Closed-walk bounds for the Γ-matrix Kitaev model on a partly diamond-decorated square-octagon lattice, K = (1, 1, 1)

Spins 3/2, each with five anticommuting Hermitian matrices Γ that square to 1, sit on the infinite square-octagon lattice with each bond of one kind replaced by a bonded pair of sites, each joined to both its ends. Its 2D cell has eight sites (A1 to A4, B1 to B4), and A4(−1,0) is A4 shifted by (−1,0) cells. Each cell's 14 bonds form three symmetry classes:
class 1, K₁ = 1: A1–A3, A1–A4(−1,0), A2–A3(0,−1), A2–A4(−1,−1) (original bonds, making squares)
class 2, K₂ = 1: A1–B1, A1–B3, A2–B1, A2–B3, A3–B2, A3–B4, A4–B2, A4–B4 (making squares)
class 3, K₃ = 1: B1–B3, B2–B4 (making dimers)
A site uses a different Γ for each of its bonds in H = Σ K ΓᵢΓⱼ. Bound the ground-state energy per site, e, without assuming a flux sector.

Bounds are rounded outwards (lower ones down, upper ones up), and any percentage after “over” down. Gaps come from the printed bounds.

Kitaev's mapping turns H into free Majorana fermions with conserved bond signs uᵢⱼ = −uⱼᵢ = ±1. For the best signs, e = −⟨|ε|⟩/2, averaged over the eigenvalues ε of Mᵢⱼ = iKuᵢⱼ. Row sums show |ε| ≤ 4. The moments μₙ = ⟨εⁿ⟩ count closed walks, and odd loops cancel against their reverses. Let w₁, w₂ be the mean product of iu around these loops, from −1 (π flux) to 1:
w₁: A1–B1–A2–B3, two squares a cell
w₂: A1–A3–A2(0,1)–A4(−1,0), one square a cell
With ΣK² = 4 at A1 and 3 at B1,
  μ₂ = 7/2
  μ₄ = 43/2 + 2w₁ + w₂
  μ₆ = 307/2 + 27w₁ + 18w₂
  μ₈ = 2369/2 + 300w₁ + 236w₂ + 16v
where −1 ≤ v ≤ 1 averages the four further loops a cell that 8 steps can trace.

Cauchy–Schwarz gives e ≥ −√μ₂/2 ≥ −0.9355. An even polynomial that touches t = |ε| from above at 1 and 5/2 uses more:
  1475 + 2211t² − 272t⁴ + 16t⁶ − 3430t = (t − 1)²(2t − 5)²(59 + 28t + 4t²) ≥ 0.
Averaging gives 3430⟨|ε|⟩ ≤ 11643/2 − 112w₁ + 16w₂, which is at most 11899/2, at w₁ = −1 and w₂ = 1. So e ≥ −11899/13720 > −0.8673.

For a trial sector, take u = 1 along each bond as listed, but −1 on A1–A3, A2–B1 and A3–B2, repeated in every cell. Then w₁ = −1 and w₂ = −1, and this sector has μ₄ = 37/2 and μ₆ = 217/2. Hölder's inequality gives e ≤ −√(μ₂³/μ₄)/2 ≤ −0.7611, and polynomials under |ε| of degree 8, 12, 16 and 60 give −0.8153, −0.8298, −0.8393 and −0.8468. An uncertified band sum is −0.8469.

Any even polynomial above |ε| on [0, 4] bounds e from below once every loop is given its worst flux. A linear program picks one of each degree, and Sturm's theorem checks it. The last two columns describe the uncertified optimum, and like the gap they use the loop relations.
degree | loop types | e ≥ | with loop relations | relative gap to −0.8468 | touches at t | w₁, w₂
2 | 0 | −0.9355 | −0.9355 | 10% | 1.9 | –
4 | 2 | −0.9097 | −0.9097 | 7.4% | 1.7, 4.0 | −1, −1
6 | 2 | −0.8634 | −0.8634 | 2.0% | 1.1, 2.5 | −1, −0.44
8 | 3 | −0.8633 | −0.8602 | 1.6% | 1.0, 2.5, 4.0 | −1, −0.76
10 | 4 | −0.8531 | −0.8527 | 0.70% | 0.8, 2.0, 2.6 | −1, −0.83
12 | 13 | −0.8530 | −0.8517 | 0.58% | 0.7, 1.9, 2.6, 4.0 | −1, −0.89
14 | 32 | −0.8526 | −0.8490 | 0.26% | 0.6, 1.6, 2.4, 2.7 | −0.99, −0.99
16 | 87 | −0.8526 | −0.8484 | 0.19% | 0.6, 1.5, 2.3, 2.7, 4.0 | −1, −0.92
18 | 172 | −0.8526 | −0.8479 | 0.13% | 0.5, 1.4, 2.2, 2.6, 2.8 | −1.00, −1.00
The 8524 loop relations at degree 18 are among the linear inequalities that follow when two loops' signs fix that of a third.

The best lower bound is the table's entry for degree 18 with loop relations, from a separate polynomial that isn't printed. So −0.8479 ≤ e ≤ −0.8468. At degree 18 with the loop relations, w₁ ≥ −0.94 would force e ≥ −0.8464, so over 97% of those squares have π flux; and w₂ ≥ −0.61 would force e ≥ −0.8467, so over 80% of those squares have π flux.